14 s and d bosons between the U(5) and SU(3) limits: the lowest L = 0 level

In the interacting boson model of a nucleus, 14 bosons occupy one s and five d states. With n_d the number of d bosons, d̃_m = (−1)^m d_(−m) and T_k = [d† × d̃] coupled to rank k,
H = 70 n_d − Q·Q + 5 T₃·T₃, Q = d†s + s†d̃ − (√7/2) T₂,
in units of the quadrupole strength. Bound E, the lowest energy with angular momentum L = 0.

After allowing for any numerical error, bounds are rounded outwards (lower ones down, upper ones up), and gaps come from the printed numbers. In the pair matrices, diagonal elements are rounded down, and the others away from zero.

Q is a generator of SU(3), and Q·Q = C/2 − 3L(L + 1)/8, with the Casimir C = λ² + μ² + λμ + 3λ + 3μ. Also T₃·T₃ = τ(τ + 3)/2 − L(L + 1)/10, with τ the d bosons' seniority. So at L = 0, H = f − 0.5 C, with f = 70 n_d + 2.5 τ(τ + 3), and E is at least the sum of the parts' minima. This L allows τ = 0, 3, 6, 9, 12 with n_d = τ, τ + 2, …, and f is least at n_d = 0, τ = 0. With C ≤ 28·31 (at λ = 28, μ = 0), E ≥ 0 − 434 ≥ −434.00.

H is also a sum over 91 pairs, once one-body terms are shared among 13 partners. On the pair states (s², d²) of spin 0, (sd, d²) of spin 2 and d² of spin 4, the pair Hamiltonian, rounded so that its lowest eigenvalues can only fall, is [−0.7693, −4.4722; −4.4722, −6.077], [3.3269, 3.7417; 3.7417, 20.173] and 11.423, with lowest eigenvalues ≥ −8.6235, 2.5332 and 11.423. So E ≥ 91·(−8.6235) ≥ −784.74. Fixing ⟨L·L⟩ = 0 gives −207.69. That optimum is no state, since its unrounded moments give ⟨|d†s − s†d̃|²⟩ ≈ −161 and ⟨T₃·T₃⟩ ≈ −17.

Squares of one-body operators can't be negative, so they can be subtracted from H first, as can any multiple of L·L, which vanishes in this sector. The best choice, rounded, is O₁†·O₁ + 1.29237 L·L, with O₁ = −0.5282 d†s + 1.6952 s†d̃ + 0.6036 (√7/2) T₂. The pair matrices become [−0.9839, −0.4678; −0.4678, 6.4231], [−0.7997, 2.4239; 2.4239, 26.4673] and −1.0134, with lowest eigenvalues ≥ −1.0134, −1.0135 and −1.0134. So E ≥ 91·(−1.0135) ≥ −92.23. Unrounded, the bound is −92.21. Reoptimized, it falls to −121.45 without the squares of rank 2, while any other one kind can be left out to these digits.

The lowest L = 0 states of the three symmetry limits, and diagonalization (588 states), give upper bounds. The relaxations' moments are uncertified.
source | bound on E | ⟨n_d⟩ | ⟨n_d²⟩ | ⟨Q·Q⟩ | ⟨T₃·T₃⟩
U(5) vibrator | ≤ −69.99 | 0 | 0 | 70.00 | 0
O(6) γ-soft rotor | ≤ 137.14 | 6.07 | 40.73 | 287.53 | 0.00
SU(3) rotor | ≤ 238.28 | 8.99 | 84.12 | 434.00 | 8.63
diagonalization | ≤ −91.14 | 0.52 | 1.35 | 128.25 | 0.09
with squares (40 ms) | ≥ −92.21 | 0.62 | 1.54 | 135.69 | 0.04
pairs and L·L (20 ms) | ≥ −207.69 | 2.86 | 40.02 | 322.02 | −17.15
So −92.21 ≤ E ≤ −91.14, with the lower bound from the unrounded squares, which aren't printed. Relative to the quadrupole energy 128.25, the gaps are 267% for the separate Casimirs, 91% for pairs with ⟨L·L⟩ fixed and 0.83% with squares.

Two lower bounds and the upper bound, for even L up to 8:
L | Casimirs | with squares | E ≤
0 | −434.00 | −92.21 | −91.14
2 | −354.75 | −84.39 | −46.98
4 | −271.50 | −65.85 | 2.38
6 | −184.25 | −36.41 | 58.18
8 | −93.00 | 3.94 | 120.40
E(2) − E(0) lies between 6.75 and 45.23, and the ratio [E(4) − E(0)]/[E(2) − E(0)] between 0.57 and 13.86.